Bounding an observable with 2-RDM conditions: one Al≡N bond of AlN at 1.69 Å

AlN, with its nuclei 1.69 Å apart along z. We keep 6 electrons in 6 localized RHF/cc-pVDZ orbitals, and freeze the other 14. Filled in the mean field: 1 = πx(Al–N), 2 = πy(Al–N), 3 = σ(Al–N). Empty: 4 = πx*(Al–N), 5 = πy*(Al–N), 6 = σ*(Al–N).

H = Σ h_pq E_pq + ½ Σ (pq|rs)(E_pq E_rs − δ_qr E_ps), where E_pq = a_p†a_q + b_p†b_q, and a and b annihilate up and down electrons. Our bounds are for this finite model, defined by these rounded integrals, with h_pq = h_qp, (pq|rs) = (qp|rs) = (rs|pq) and all others zero. All energies are in millihartree.
h11 = −2544, h22 = −2544, h33 = −1885, h44 = −1585, h55 = −1585, h66 = −1567, h14 = 343, h25 = 343, h36 = −169
(11|11) = 568, (11|22) = 514, (11|33) = 300, (11|44) = 311, (11|55) = 294, (11|66) = 342, (22|22) = 568, (22|33) = 300, (22|44) = 294, (22|55) = 311, (22|66) = 342, (33|33) = 337, (33|44) = 305, (33|55) = 305, (33|66) = 302, (44|44) = 309, (44|55) = 279, (44|66) = 286, (55|55) = 309, (55|66) = 286, (66|66) = 314
(12|12) = 27, (13|13) = 15, (14|14) = 65, (15|15) = 6, (16|16) = 19, (23|23) = 15, (24|24) = 6, (25|25) = 65, (26|26) = 19, (34|34) = 54, (35|35) = 54, (36|36) = 36, (45|45) = 15, (46|46) = 21, (56|56) = 21
(11|14) = −122, (11|25) = −106, (11|36) = 46, (22|14) = −106, (22|25) = −122, (22|36) = 46, (33|14) = −3, (33|25) = −3, (33|36) = 5, (44|14) = −5, (44|25) = −10, (44|36) = 19, (55|14) = −10, (55|25) = −5, (55|36) = 19, (66|14) = −24, (66|25) = −24, (66|36) = 19
(12|15) = −8, (12|24) = −8, (12|45) = 9, (13|16) = 9, (13|34) = 12, (13|46) = 5, (14|25) = 52, (14|36) = −3, (15|24) = 6, (15|45) = 2, (16|34) = 11, (16|46) = 5, (23|26) = 9, (23|35) = 12, (23|56) = 5, (24|45) = 2, (25|36) = −3, (26|35) = 11, (26|56) = 5, (34|46) = 16, (35|56) = 16

We want two-sided bounds on A = S1·S4, the spin correlation of πx(Al–N) and πx*(Al–N), in the lowest singlet. Which conditions matter for it? The variational 2-RDM (two-electron reduced density matrix) lower bound, or bootstrap, is a semidefinite program. Its unknowns are the one- and two-body moments (expectation values), and it minimizes ⟨H⟩ under conditions that the true state meets. The moments that it finds, the minimizer, need not be those of any state. They can be taken real, and averaged over spin rotations and the changes of orbitals' signs that leave H unchanged. We start with the sum rules ⟨N⟩ = 6, ⟨E_pq N⟩ = 6⟨E_pq⟩ and ⟨S²⟩ = 0, and with ⟨O†O⟩ ≥ 0 for every O that removes two electrons (the P condition), adds two (Q) or moves one (G). To bound A, we minimize ⟨A⟩ or ⟨−A⟩ instead, with the ceiling ⟨H⟩ ≤ −8169.40, which is just above the energy of the trial state. At each step we try further conditions, going on to larger ones, up to a limit, if none gains much. We shortlist them by their results, and from that list keep the cheapest that narrows the range at least three quarters as much as the best. Tables also give the gain in the energy bound.

For orbital 1, say, α1 = a1†a1, β1 = b1†b1, α1′ = 1 − α1, n1 = E11, m1 = 2 − n1, S1 is its spin, and z1 and s1 project on zero and single occupation. A configuration lists the number of electrons in each orbital. We compare with a trial state, here the lowest singlet eigenvector, at −8169.406. Its main configurations, with their weights rounded down, are 222000 93.8%, 112110 1.7%, 220200 0.78%, 220020 0.78%, 022200 0.72%, 202020 0.72%. Numbers are computed in floating point unless they are called proved. Proved bounds are rounded outwards. Unproved energies and gains can be off by 1 in their last digit, as we round them so that they add up. Working uses the printed numbers, an expectation value given without working uses the unrounded moments, and a 0 may be a small number rounded.

The trial state has ⟨A⟩ = −0.0164. Adding λA to H, made Hermitian, would change its energy by λ⟨A⟩ − ½χλ² to second order, with χ = 0.05 per hartree. So actual states with a small extra energy g can shift ⟨A⟩ by about √(2χg). P, Q and G bound the energy by −8173.119, which is g = 3.719 below the ceiling, and that suggests a range of ±0.0193. Diagonalizing H + λA for all λ shows that actual singlet states within that g shift it by −0.0267 and +0.0134 at most.

Step 1. The range is −0.0460 to 0.0006, a width of 0.0466. We always look at the end that is further from the trial state's value. Here that is the lower end, the minimizer of ⟨A⟩. We show a few of the moments, rounded, in units of 10⁻⁴. We mostly pick ones that differ a lot from the trial state's, or that A or a test below depends on.
moment | meaning | trial state | minimizer
m1 | holes in πx(Al–N) | 406 | 864
z2 | πy(Al–N) empty | 87 | 80
m2m3 | holes in πy(Al–N) times holes in σ(Al–N) | 21 | 332
m2n6 | holes in πy(Al–N) times electrons in σ*(Al–N) | 24 | 263
S1·S4 | spin correlation of πx(Al–N) and πx*(Al–N) | −164 | −460
E41 | an electron from πx(Al–N) to πx*(Al–N) | 549 | 1539
E41E52 | electrons from πx(Al–N) to πx*(Al–N) and from πy(Al–N) to πy*(Al–N) | −2458 | −3601
Against the trial state, the minimizer changes the terms of H that move no electrons by +26.18. Among the others, it saves most on moving two electrons from πx(Al–N) and πy(Al–N) to πx*(Al–N) and πy*(Al–N) (−11.34), then an electron from πy(Al–N) to πy*(Al–N) (−6.82), then an electron from πx(Al–N) to πx*(Al–N) (−5.13).
With K = n4 + n5 + n6 electrons excited, ⟨K(K − 1)⟩/⟨K⟩ would be 1 for double excitations alone. It is 1.02 in the trial state and 1.56 in the minimizer, whose excitations come in larger bunches.

In the first two steps we search separately for broken equations ⟨[H, E_pq]⟩ = 0, and may reserve a numbered test for one of them, even if other kinds of test promise more. To find the other numbered tests, we scan thousands of simple inequalities at the minimizer, and pick a few that it breaks, favouring short ones with a large estimated gain.

(1) An eigenstate's energy doesn't change to first order when πx*(Al–N) is rotated into πx(Al–N), so ⟨[H, E14]⟩ = 0. We write out the commutator's largest terms, with the moments as plain numbers, and add the others last.
⟨[H, E14]⟩ = ⟨−384 E41 − 96 E41E52 − 117 E41² − 204 m2 + 234 S1·S4 − 123 m1 − 96 E52E14 + …⟩ = −384(0.1539) − 96(−0.3601) − 117(−0.1799) − 204(0.059) + 234(−0.046) − 123(0.0864) − 96(0.0823) + 12.01 ≈ −32.8, which is impossible.

(2) An orbital that is empty or doubly occupied acts as a spin ½ (Anderson's pseudospin), which adding a pair flips. W = ¼[(n2 − 1)(n3 − 1) + (E23² + E32²)] is a product of the pseudospins of πy(Al–N) and σ(Al–N). It is ¼ or −¾ if neither is singly occupied, and otherwise 0. So W ≤ ¼(1 − s2).
⟨¼(1 − s2) − W⟩ = ⟨¼ m3 + ½ z2 − ¼ m2m3 − ½ E32²⟩ = ¼(387) + ½(80) − ¼(332) − ½(151) = −21.75, which is impossible. The trial state gives 50.

Erdahl's T1 condition is ⟨O†O + OO†⟩ ≥ 0 for any sum O of products of three annihilators. The three-body terms cancel.
(3) This tests the amplitude for moving two electrons from πx(Al–N) and πy(Al–N) to πx*(Al–N) and πy*(Al–N) with the T1 operators u = a1a2a6, v = a2a4a6 and w = a4a5a6, writing (u,v) for ⟨u†v + vu†⟩.
(u,u) = ⟨α1α2α6 + α1′α2′α6′⟩ = ⟨α6 + α1′α2′ − α1′α6 − α2′α6⟩ = 85 + 98 − 55 − 77 = 51
(v,v) = ⟨α2α4α6 + α2′α4′α6′⟩ = ⟨α2′ − α2′α4 − α2′α6 + α4α6⟩ = 295 − 113 − 77 + 56 = 161
(w,w) = ⟨α4α5α6 + α4′α5′α6′⟩ = ⟨1 − α4 − α5 − α6 + α4α5 + α4α6 + α5α6⟩ = 10000 − 478 − 358 − 85 + 134 + 56 + 64 = 9333
(u,v) = ⟨a4†a1α2′ − a4†a1α6⟩ = −80 − (−14) = −66
(u,w) = ⟨a4†a5†a2a1⟩ = −837
(v,w) = ⟨a5†a2 − a5†a2α4 − a5†a2α6⟩ = 30 − (−148) − (−13) = 191
For O = 12u + 3v + w, (O,O) = 144(51) + 9(161) + 9333 + 72(−66) + 24(−837) + 6(191) = −5568, which is impossible. The trial state gives 3106.

T2 is like T1, but for products of a creator followed by two annihilators. T2′ extends T2 by letting each of its two squares add its own single annihilators, on any of the same orbitals, to O. Braces limit O to some orbitals. Three sets in braces give the orbitals for each of O's three factors. Doublet or quartet limits O to that spin. We can ask that a few orbitals have a positive reduced density matrix, with only the electron numbers and spins that the other orbitals can complete. Its higher moments are new unknowns, shared with any other condition on those orbitals. The Brillouin conditions are ⟨[H, E_pq]⟩ = 0, which holds in any eigenstate.
A condition's cost is its number of Lagrange multipliers: one for an equation or inequality, and r(r + 1)/2 for each spin block with r rows, which makes 2034 for P, Q and G.
To search for good orbitals for a type of condition, we estimate the gains of many choices for the end that we look at, solve with up to three of the most promising, and list the best for that end. Other candidates may just take the orbitals of a numbered test. In all we solve with 16 conditions, and list 8.
condition | cost | energy gain | least ⟨A⟩ | greatest ⟨A⟩ | width
(1) alone | 1 | 0.000 | −0.0421 | 0.0002 | 0.0423
(3) with any coefficients | 6 | 0.414 | −0.0431 | −0.0001 | 0.0430
Brillouin conditions | 15 | 0.000 | −0.0416 | 0.0000 | 0.0416
(2) for every choice of orbitals | 30 | 0.005 | −0.0458 | 0.0004 | 0.0462
T2 on {3,6} | 39 | 0.074 | −0.0456 | 0.0005 | 0.0461
T2′ on {3,6} | 81 | 0.074 | −0.0456 | 0.0005 | 0.0461
density matrix of {1,3,6} | 105 | 0.344 | −0.0435 | 0.0000 | 0.0435
doublet T1 on {2,5}{3,6}{1,2,4} | 253 | 1.219 | −0.0387 | −0.0022 | 0.0365
The Brillouin conditions close 0% of the energy gap, and 11% of the range. We keep doublet T1 on {2,5}{3,6}{1,2,4}.

Step 2. We look at the lower end, the minimizer of ⟨A⟩.
moment | meaning | trial state | minimizer
m1 | holes in πx(Al–N) | 406 | 738
z3 | σ(Al–N) empty | 173 | 190
S1·S3 | spin correlation of πx(Al–N) and σ(Al–N) | 1 | 21
S1·S4 | spin correlation of πx(Al–N) and πx*(Al–N) | −164 | −387
E41E52 | electrons from πx(Al–N) to πx*(Al–N) and from πy(Al–N) to πy*(Al–N) | −2458 | −3287
⟨K(K − 1)⟩/⟨K⟩ is 1.28, against 1.02 in the trial state.

(4) The spin of σ(Al–N) can't pair fully with πx*(Al–N) and πy*(Al–N) at once. They have spin j ≤ 1, and its product with a spin ½ is at least −(j + 1)/2. So S3·(S4 + S5) ≥ −s3.
⟨s3 + S3·S4 + S3·S5⟩ = 9 + (−19) + (−17) = −27, which is impossible. The trial state gives 7.7.

(5) The spin of πx(Al–N) can couple to σ(Al–N) only while that holds one electron, and S1·S3 is −¾ in a singlet and ¼ in a triplet. So S1·S3 ≤ ¼ s3.
⟨¼ s3 − S1·S3⟩ = ¼(9) − 21 = −18.75, which is impossible. The trial state gives 5.3.

The stability condition is ⟨[O†, [H, O]]⟩ ≥ 0 for every combination O of the E_pq, which keeps N and S and so can't lower the energy.
We solve with 24 conditions, and list 10. From a long list like this one we also drop some at random, but never the best of all for that end.
condition | cost | energy gain | least ⟨A⟩ | greatest ⟨A⟩ | width
(4) alone | 1 | 0.212 | −0.0371 | −0.0025 | 0.0346
Brillouin conditions | 15 | 0.000 | −0.0356 | −0.0029 | 0.0327
density matrix of {1,3} | 15 | 0.066 | −0.0376 | −0.0023 | 0.0353
(5) for every choice of orbitals | 30 | 0.156 | −0.0368 | −0.0023 | 0.0345
T2′ on {1,3} | 81 | 0.054 | −0.0377 | −0.0023 | 0.0354
density matrix of {3,4,5} | 105 | 0.212 | −0.0371 | −0.0027 | 0.0344
T1 on {3,6}{1,3,4,5}{1,3,4,5} | 451 | 0.697 | −0.0341 | −0.0043 | 0.0298
stability condition | 666 | 0.000 | −0.0358 | −0.0022 | 0.0336
T1 on {1,3,4,5,6} | 875 | 0.823 | −0.0333 | −0.0047 | 0.0286
quartet T2 on {3,5,6}†{1,3,4,5,6}{2,3,4,5,6} | 1035 | 0.780 | −0.0337 | −0.0037 | 0.0300
We keep T1 on {3,6}{1,3,4,5}{1,3,4,5}.

Step 3. We look at the lower end, the minimizer of ⟨A⟩.
moment | meaning | trial state | minimizer
m1 | holes in πx(Al–N) | 406 | 688
z3 | σ(Al–N) empty | 173 | 189
S1·S4 | spin correlation of πx(Al–N) and πx*(Al–N) | −164 | −341
S3·S4 | spin correlation of σ(Al–N) and πx*(Al–N) | −8 | −15
E41E52 | electrons from πx(Al–N) to πx*(Al–N) and from πy(Al–N) to πy*(Al–N) | −2458 | −3159

(6) W = 2 S3·S4 + S3·S5 vanishes unless σ(Al–N) has an unpaired electron. If only orbital 4 has one too, W ≥ −3/2, and if only 5 has, W ≥ −¾. If both have, W is ¾ in the quartet and −¾ ± ½√3 in the doublets. So, rounding down, W ≥ −(13/8) s3.
⟨(13/8) s3 + 2 S3·S4 + S3·S5⟩ = (13/8)(18) + 2(−15) + (−12) = −12.75, which is impossible. The trial state gives 14.6.

(7) This tests the amplitude for moving an electron from σ(Al–N) to σ*(Al–N) with the T2 operators u = b3†a3a5, v = b6†a2a6 and w = b6†a3a5.
(u,u) = ⟨α3β3′α5 + α3′β3α5′⟩ = ⟨α3′ − α3′β3′ − α3′α5 + β3′α5⟩ = 198 − 189 − 107 + 99 = 1
(v,v) = ⟨α2α6β6′ + α2′α6′β6⟩ = ⟨α6 − α2′α6 + α2′β6 − α6β6⟩ = 43 − 27 + 18 − 34 = 0
(w,w) = ⟨α3α5β6′ + α3′α5′β6⟩ = ⟨α5 − α3′α5 + α3′β6 − α5β6⟩ = 345 − 107 + 31 − 14 = 255
(u,v) = 0
(u,w) = ⟨b6†b3α3′ − b6†b3α5⟩ = −6 − 26 = −32
(v,w) = ⟨a2†a6†a5a3⟩ = 25
For O = 5u − 4v + w, (O,O) = 25(1) + 16(0) + 255 − 40(0) + 10(−32) − 8(25) = −240, which is impossible. The trial state gives 268.

A triangle inequality says that the probabilities of an occupation pattern on three spin orbitals and of its opposite have a nonnegative sum.
We solve with 31 conditions, and list 10.
condition | cost | energy gain | least ⟨A⟩ | greatest ⟨A⟩ | width
(7) alone | 1 | 0.080 | −0.0336 | −0.0043 | 0.0293
(6) alone | 1 | 0.039 | −0.0339 | −0.0043 | 0.0296
(7) with any coefficients | 6 | 0.081 | −0.0336 | −0.0044 | 0.0292
Brillouin conditions | 15 | 0.000 | −0.0314 | −0.0049 | 0.0265
density matrix of {3,4,6} | 105 | 0.158 | −0.0331 | −0.0047 | 0.0284
(6) for every choice of orbitals | 120 | 0.045 | −0.0339 | −0.0044 | 0.0295
all triangle inequalities | 440 | 0.007 | −0.0341 | −0.0043 | 0.0298
T2′ on {3,6}†{3,6}{1,2,4,5} | 1126 | 0.310 | −0.0323 | −0.0052 | 0.0271
all of T1 | 2695 | 0.747 | −0.0295 | −0.0073 | 0.0222
T2′ on {2,3,5,6} | 2928 | 0.340 | −0.0320 | −0.0050 | 0.0270
We keep all of T1.

Step 4. We look at the lower end, the minimizer of ⟨A⟩.
moment | meaning | trial state | minimizer
m1 | holes in πx(Al–N) | 406 | 614
n4 | electrons in πx*(Al–N) | 562 | 755
S1·S4 | spin correlation of πx(Al–N) and πx*(Al–N) | −164 | −295
E52 | an electron from πy(Al–N) to πy*(Al–N) | 549 | 328
E41E52 | electrons from πx(Al–N) to πx*(Al–N) and from πy(Al–N) to πy*(Al–N) | −2458 | −3054

We solve with 14 conditions, and list 9.
condition | cost | energy gain | least ⟨A⟩ | greatest ⟨A⟩ | width
Brillouin conditions | 15 | 0.000 | −0.0277 | −0.0079 | 0.0198
density matrices of {1,2,3}, {1,2,4}, {1,2,5} and {2,3,5} | 420 | 0.012 | −0.0294 | −0.0074 | 0.0220
T2 on {3,6}†{2,3,5}{2,5,6} | 484 | 0.011 | −0.0293 | −0.0074 | 0.0219
density matrix of {2,3,5,6} | 860 | 0.214 | −0.0275 | −0.0082 | 0.0193
T1 on {1,2,3,4,5} | 875 | 0.000 | −0.0295 | −0.0073 | 0.0222
T2′ on {3,6}†{3,6}{1,2,4,5} | 1126 | 0.016 | −0.0292 | −0.0075 | 0.0217
density matrices of {2,3,5,6} and {3,4,5,6} | 1720 | 0.308 | −0.0269 | −0.0087 | 0.0182
quartet T2 | 4095 | 0.165 | −0.0282 | −0.0085 | 0.0197
T2′ on {1,2,3,4,5}†{1,2,3,5}{2,4,5,6} | 13773 | 0.156 | −0.0277 | −0.0081 | 0.0196
We keep the density matrices of {2,3,5,6} and {3,4,5,6}.

Step 5. We look at the lower end, the minimizer of ⟨A⟩.
moment | meaning | trial state | minimizer
m1 | holes in πx(Al–N) | 406 | 577
n4 | electrons in πx*(Al–N) | 562 | 726
S1·S4 | spin correlation of πx(Al–N) and πx*(Al–N) | −164 | −269
E52 | an electron from πy(Al–N) to πy*(Al–N) | 549 | 362
E41E52 | electrons from πx(Al–N) to πx*(Al–N) and from πy(Al–N) to πy*(Al–N) | −2458 | −2966

We solve with 18 conditions, and list 9.
condition | cost | energy gain | least ⟨A⟩ | greatest ⟨A⟩ | width
Brillouin conditions | 15 | 0.000 | −0.0254 | −0.0092 | 0.0162
density matrix of {1,3,4} | 105 | 0.012 | −0.0268 | −0.0087 | 0.0181
density matrices of {1,2,3}, {1,2,4}, {1,2,5} and {1,3,4} | 420 | 0.012 | −0.0267 | −0.0087 | 0.0180
density matrix of {1,3,4,6} | 860 | 0.187 | −0.0252 | −0.0097 | 0.0155
T1 on {1,2,3,4,5} | 875 | 0.000 | −0.0269 | −0.0087 | 0.0182
T2 on {1,3,4,6}†{2,5}{1,3,4,6} | 2608 | 0.017 | −0.0268 | −0.0088 | 0.0180
T2′ on {1,3,4,6} | 2928 | 0.013 | −0.0267 | −0.0088 | 0.0179
doublet T2 on {1,2,3,4,5}†{1,3,4,5}{1,2,3,4,5} | 7260 | 0.027 | −0.0265 | −0.0089 | 0.0176
T2 on {1,2,3,4,5}†{1,3,4,5}{1,2,3,4,5} | 8535 | 0.027 | −0.0265 | −0.0089 | 0.0176
We keep the density matrix of {1,3,4,6}.

For comparison, we add whole conditions to P, Q and G in place of ours.
condition | cost | energy gap | width | width with the Brillouin conditions too
all of T1 | 2695 | 1.050 | 0.0222 | 0.0198
all of T2′ | 30201 | 0.077 | 0.0058 | 0.0052

For the conditions that we kept, the Lagrange multipliers write A and −A as constants plus terms with nonnegative expectation values (sum-of-squares certificates, too long to print). Rounding them and the trial state, checking in exact arithmetic and rounding the result outwards proves −0.0253 ≤ ⟨A⟩ ≤ −0.0096.